A sum of squares for the XY model on a star with six arms

Each site has a spin ½ with Pauli matrices X, Y, Z, and a string is a product of these. Enclose the lowest eigenvalue E₀ of
  (a) H = −X₁X₂ − X₁X₃ − X₁X₄ − X₁X₅ − X₁X₆ − 2X₁X₇ − 4Y₁Y₂ − 4Y₁Y₃ − 4Y₁Y₄ − 4Y₁Y₅ − 4Y₁Y₆ − 2Y₁Y₇
  (b) H = X₁X₂ + X₁X₃ + X₁X₄ + X₁X₅ + X₁X₆ + X₁X₇ + 4Y₁Y₂ + 4Y₁Y₃ + 4Y₁Y₄ + 4Y₁Y₅ + 4Y₁Y₆ + 4Y₁Y₇
  (c) H = −2X₁X₂ − 2X₁X₃ − 2X₁X₄ − 2X₁X₅ − 2X₁X₆ − 2X₁X₇ − 3Y₁Y₂ − 3Y₁Y₃ − 3Y₁Y₄ − 3Y₁Y₅ − 3Y₁Y₆ − 3Y₁Y₇

Bounds are rounded outwards (lower ones down, upper ones up). Unless stated otherwise, percentages come from the rounded numbers as printed.

(a) Giving each term its own lowest eigenvalue, E₀ ≥ −29. The aim is to write the energy as a constant plus squares A†A, whose means cannot be negative. H is unchanged by the site permutations (2 3 4 5 6) and (2 3). Average the ground state over the group that these generate, and write ≃ between operators that then have equal means. Then H ≃ −5X₁X₂ − 2X₁X₇ − 20Y₁Y₂ − 2Y₁Y₇. In A†A, two strings with real coefficients leave a cross term only if they commute, and a relative factor i reverses that. Take
  A₁ = 4Y₁ − 8Y₃ + 4Y₄ + 4iZ₁X₃ − 5iX₁Z₃ + iX₁Z₄
    A₁†A₁ = 138 − 104Y₁Y₃ + 32Y₁Y₄ − 112X₁X₃ − 104Z₁Z₃ + 8Z₁Z₄ − 64Y₃Y₄ − 8X₁X₄ − 10Z₃Z₄ ≃ 138 − 72Y₁Y₂ − 120X₁X₂ − 96Z₁Z₂ − 64Y₂Y₃ − 10Z₂Z₃
  A₂ = 8Y₁ − 4Y₃ − 4Y₄ + iX₁Z₅ + iX₁Z₆ + iZ₁X₇
    A₂†A₂ = 99 − 64Y₁Y₃ − 64Y₁Y₄ + 16Z₁Z₅ + 16Z₁Z₆ − 16X₁X₇ + 32Y₃Y₄ + 2Z₅Z₆ ≃ 99 − 128Y₁Y₂ + 32Z₁Z₂ − 16X₁X₇ + 32Y₂Y₃ + 2Z₂Z₃
Let W = A₁†A₁ + 3A₂†A₂, and compare it with the energy term by term:
operator | coefficient in W | in 24H
X₁X₂ | −120 | −120
X₁X₇ | 3·(−16) = −48 | −48
Y₁Y₂ | −72 + 3·(−128) = −456 | −480
Y₁Y₇ | 0 | −48
Z₁Z₂ | −96 + 3·32 = 0 | 0
Y₂Y₃ | −64 + 3·32 = 32 | 0
Z₂Z₃ | −10 + 3·2 = −4 | 0
1 | 138 + 3·99 = 435 | 0
So 24H ≃ W − 435 − 24Y₁Y₂ − 48Y₁Y₇ − 32Y₂Y₃ + 4Z₂Z₃. As ⟨W⟩ ≥ 0 and no string's mean exceeds 1 in size, E₀ ≥ (−435 − 24 − 48 − 32 − 4)/24 = −181/8 = −22.625.

For an upper bound, take the uniform mixture with Y₁Y₂ = Y₁Y₃ = Y₁Y₄ = Y₁Y₅ = Y₁Y₆ = Y₁Y₇ = 1. Only products of the fixed strings have nonzero means, so ⟨X₁X₂⟩ = ⟨X₁X₃⟩ = ⟨X₁X₄⟩ = ⟨X₁X₅⟩ = ⟨X₁X₆⟩ = ⟨X₁X₇⟩ = 0. This gives ⟨H⟩ = −4 − 4 − 4 − 4 − 4 − 2 = −22.

Hence −22.625 ≤ E₀ ≤ −22, a gap of 2.8% of the trial energy's depth below the spectrum's mean (at 0). Numerically (uncertified) E₀ ≈ −22.2442, so the lower bound has 61% of the slack. Of the unrounded lower bound's slack in the ground state, in shares rounded to add up, the squares in turn hold 15%, 32%, and the leftover terms 53%.

(b) Term by term, E₀ ≥ −30. H is unchanged by the site permutations (2 3 4 5 6 7) and (2 3). Average the ground state over the group that these generate, and write ≃ between operators that then have equal means. Then H ≃ 6X₁X₂ + 24Y₁Y₂. Take
  A₁ = 10X₁ + 2X₆ − iY₁Z₂ − iY₁Z₃ − iY₁Z₅ + iY₁Z₆ + 10iZ₁Y₆
    A₁†A₁ = 208 + 60X₁X₆ + 20Z₁Z₂ + 20Z₁Z₃ + 20Z₁Z₅ − 60Z₁Z₆ + 204Y₁Y₆ + 2Z₂Z₃ + 2Z₂Z₅ − 2Z₂Z₆ + 2Z₃Z₅ − 2Z₃Z₆ − 2Z₅Z₆ ≃ 208 + 60X₁X₂ + 204Y₁Y₂
Let W = A₁†A₁:
operator | in W | in 10H
X₁X₂ | 60 | 60
Y₁Y₂ | 204 | 240
1 | 208 | 0
So 10H ≃ W − 208 + 36Y₁Y₂. Thus E₀ ≥ (−208 − 36)/10 = −122/5 = −24.4.

For an upper bound, take the uniform mixture with Y₁Y₂ = Y₁Y₃ = Y₁Y₄ = Y₁Y₅ = Y₁Y₆ = Y₁Y₇ = −1. Then ⟨X₁X₂⟩ = ⟨X₁X₃⟩ = ⟨X₁X₄⟩ = ⟨X₁X₅⟩ = ⟨X₁X₆⟩ = ⟨X₁X₇⟩ = 0. This gives ⟨H⟩ = 4·(−1) + 4·(−1) + 4·(−1) + 4·(−1) + 4·(−1) + 4·(−1) = −24.

Hence −24.4 ≤ E₀ ≤ −24, a gap of 1.7% of the trial energy's depth below the spectrum's mean (at 0). Numerically E₀ ≈ −24.1518, so the lower bound has 62% of the slack.

(c) Term by term, E₀ ≥ −30. Average as before. Then H ≃ −12X₁X₂ − 18Y₁Y₂. Take
  A₁ = 6Y₁ − 6Y₅ + iX₁Z₂ + iX₁Z₃ + iX₁Z₄ + 3iZ₁X₅ − 2iX₁Z₅ + iX₁Z₆ + iX₁Z₇
    A₁†A₁ = 90 − 84Y₁Y₅ + 12Z₁Z₂ + 12Z₁Z₃ + 12Z₁Z₄ − 60X₁X₅ − 60Z₁Z₅ + 12Z₁Z₆ + 12Z₁Z₇ + 2Z₂Z₃ + 2Z₂Z₄ − 4Z₂Z₅ + 2Z₂Z₆ + 2Z₂Z₇ + 2Z₃Z₄ − 4Z₃Z₅ + 2Z₃Z₆ + 2Z₃Z₇ − 4Z₄Z₅ + 2Z₄Z₆ + 2Z₄Z₇ − 4Z₅Z₆ − 4Z₅Z₇ + 2Z₆Z₇ ≃ 90 − 84Y₁Y₂ − 60X₁X₂
Let W = A₁†A₁:
operator | in W | in 5H
X₁X₂ | −60 | −60
Y₁Y₂ | −84 | −90
1 | 90 | 0
So 5H ≃ W − 90 − 6Y₁Y₂. Thus E₀ ≥ (−90 − 6)/5 = −96/5 = −19.2.

For an upper bound, take these blocks side by side (unnormalized, with Z = 1 on ↑):
  −3i|↑↑↑⟩ + 4|↑↑↓⟩ + 4|↑↓↑⟩ + 4i|↑↓↓⟩ + 4|↓↑↑⟩ + 4i|↓↑↓⟩ + 4i|↓↓↑⟩ − 3|↓↓↓⟩ on sites 1, 6 and 7, with ⟨X₁⟩ = 0, ⟨Y₁⟩ = ⟨Y₁Y₆⟩ = ⟨Y₁Y₇⟩ = 56/57, ⟨X₁X₆⟩ = ⟨X₁X₇⟩ = 8/57
  |↑⟩ + i|↓⟩ on site 2, with ⟨X₂⟩ = 0, ⟨Y₂⟩ = 1
  |↑⟩ + i|↓⟩ on site 3, with ⟨X₃⟩ = 0, ⟨Y₃⟩ = 1
  |↑⟩ + i|↓⟩ on site 4, with ⟨X₄⟩ = 0, ⟨Y₄⟩ = 1
  |↑⟩ + i|↓⟩ on site 5, with ⟨X₅⟩ = 0, ⟨Y₅⟩ = 1
A term's mean is the product of its parts' means in the blocks. This gives ⟨H⟩ = −2·(8/57) − 2·(8/57) − 3·(56/57) − 3·(56/57) − 3·(56/57) − 3·(56/57) − 3·(56/57) − 3·(56/57) = −1040/57 ≤ −18.2456.

Hence −19.2 ≤ E₀ ≤ −18.2456, a gap of 5.2% of the trial energy's depth below the spectrum's mean (at 0). Numerically E₀ ≈ −18.8931, so the upper bound has 68% of the slack.